Temple and Lehmann bounds for the Debye-screened Cornell potential for bottomonium in the d wave

In the continuum in three dimensions, H = −0.2∇² + V(r), in GeV and GeV⁻¹, for two quarks of mass 5, with V(r) = −0.5e^(−0.4r)/r + 0.5(1 − e^(−0.4r)). Bound the lowest level E with ℓ = 2, using N-term polynomials in r times r³ e^(−0.7r) or in r² times r³ e^(−0.07r²) as reduced radial functions. Errors are relative to the binding energy below V(∞) = 0.5.

Bounds are rounded outwards (lower ones down, upper ones up). Errors and the gap come from the printed numbers.

Temple's bound, E ≥ ⟨H⟩ − σ²/(ρ − ⟨H⟩) with σ² = ⟨H²⟩ − ⟨H⟩², follows from (H − E)(H − ρ) ≥ 0. It needs a ρ above ⟨H⟩ and no higher than the rest of this sector's spectrum. Bargmann's limit on the number of levels, ∫ r max(0.5 − V, 0) dr ≈ 4.375, doesn't exclude a second one, but a validated node count does, so ρ = 0.5. For reference, node counting gives 0.4858930942 < E < 0.4858930943. The tables give the N-term Ritz upper bound, that state's variance and Temple bound, and Lehmann's lower bound. Brackets give errors from the middle of the node count's interval.

For u = r³ e^(−0.7r), Hu/u = 0.84/r + 0.402 − 0.5e^(−0.4r)/r − 0.5e^(−0.4r). ⟨1/r⟩ = 7/30 ≈ 0.233333333, ⟨e^(−0.4r)/r⟩ = 823543/15943230 ≈ 0.0516547149 and ⟨e^(−0.4r)⟩ = 823543/4782969 ≈ 0.172182383, so ⟨H⟩ ≈ 0.486081451. The square is 0.7056/r² + 0.67536/r + 0.161604 − 0.84e^(−0.4r)/r² − 1.242e^(−0.4r)/r − 0.402e^(−0.4r) + 0.25e^(−0.8r)/r² + 0.5e^(−0.8r)/r + 0.25e^(−0.8r), so ⟨H²⟩ ≈ 0.0460992000 + 0.1575840000 + 0.1616040000 − 0.0156203858 − 0.0641551559 − 0.0692173179 + 0.0017045180 + 0.0077478092 + 0.0105651944 ≈ 0.236311862 and σ² ≈ 0.000036685. Temple subtracts 0.000036685/0.013919 ≈ 0.002636.
With u normalized and ru added, the matrices of 1, H and H² are S ≈ [[1, 5], [5, 28.5714]], H ≈ [[0.486081, 2.42911], [2.42911, 14.0629]] and G ≈ [[0.236312, 1.18006], [1.18006, 6.93646]]. From the unrounded entries, Ritz's equation is λ² − 1.0247618λ + 0.26184204 ≈ 0. Lehmann's bound, the best Temple bound in the span, is the root below ρ of det(G − ρH − λ(H − ρS)), here λ² − 1.075344λ + 0.2861770 ≈ 0.
N | Ritz | its σ² | its Temple bound | Lehmann
1 | 0.48609 (1.4%) | 0.0000367 | 0.4834 (18%) | 0.4834 (18%)
2 | 0.48608 (1.3%) | 0.0000342 | 0.4836 (16%) | 0.4836 (16%)
3 | 0.48601 (0.83%) | 0.0000553 | 0.4820 (28%) | 0.4838 (15%)
4 | 0.485905 (0.084%) | 9.43×10⁻⁶ | 0.48523 (4.7%) | 0.48555 (2.4%)
6 | 0.48589337 (0.0020%) | 1.64×10⁻⁷ | 0.485881 (0.086%) | 0.4858888 (0.030%)
8 | 0.485893108 (0.000097%) | 3.86×10⁻⁸ | 0.4858903 (0.020%) | 0.4858918 (0.0092%)
At N = 8 (0.1 s), the Ritz state's innermost 1% of probability carries 91% of σ², and its outermost 1% carries under 1%.

For u = r³ e^(−0.07r²), Hu/u = 0.696 − 0.00392r² − 0.5e^(−0.4r)/r − 0.5e^(−0.4r). ⟨r²⟩ = 25, ⟨e^(−0.4r)/r⟩ ≈ 0.04335797 and ⟨e^(−0.4r)⟩ ≈ 0.1653764, so ⟨H⟩ ≈ 0.4936328. The square is 0.484416 − 0.00545664r² + 0.0000153664r⁴ − 0.696e^(−0.4r)/r − 0.696e^(−0.4r) + 0.00392r e^(−0.4r) + 0.00392r²e^(−0.4r) + 0.25e^(−0.8r)/r² + 0.5e^(−0.8r)/r + 0.25e^(−0.8r), so ⟨H²⟩ ≈ 0.484416000 − 0.136416000 + 0.012348000 − 0.030177150 − 0.115101985 + 0.002715962 + 0.012326943 + 0.000904073 + 0.005250761 + 0.008643076 ≈ 0.24490968 and σ² ≈ 0.0012363. Temple subtracts 0.0012363/0.0063672 ≈ 0.1942.
Adding r²u gives S ≈ [[1, 25], [25, 803.571]], H ≈ [[0.493633, 12.3313], [12.3313, 408.276]] and G ≈ [[0.24491, 6.10693], [6.10693, 209.078]]. From the unrounded entries, Ritz's equation is λ² − 1.054942λ + 0.2770800 ≈ 0. Lehmann's is λ² − 0.911767λ + 0.184319 ≈ 0.
N | Ritz | its σ² | its Temple bound | Lehmann
1 | 0.49364 (55%) | 0.001236 | 0.299 (1320%) | 0.299 (1320%)
2 | 0.49363 (55%) | 0.001227 | 0.301 (1310%) | 0.302 (1300%)
3 | 0.48782 (14%) | 0.000609 | 0.4378 (341%) | 0.4463 (281%)
4 | 0.4878 (14%) | 0.000599 | 0.4387 (335%) | 0.4467 (278%)
6 | 0.48655 (4.7%) | 0.0003385 | 0.4613 (174%) | 0.4665 (137%)
8 | 0.48618 (2.0%) | 0.000208 | 0.4711 (105%) | 0.4741 (84%)
At N = 8 (2.3 s), the Ritz state's innermost 1% of probability carries 61% of σ², and its outermost 1% carries 4%.

With ρ = 0.5, the tables give at best 0.4858918 ≤ E ≤ 0.485893108, a gap of 0.0093%.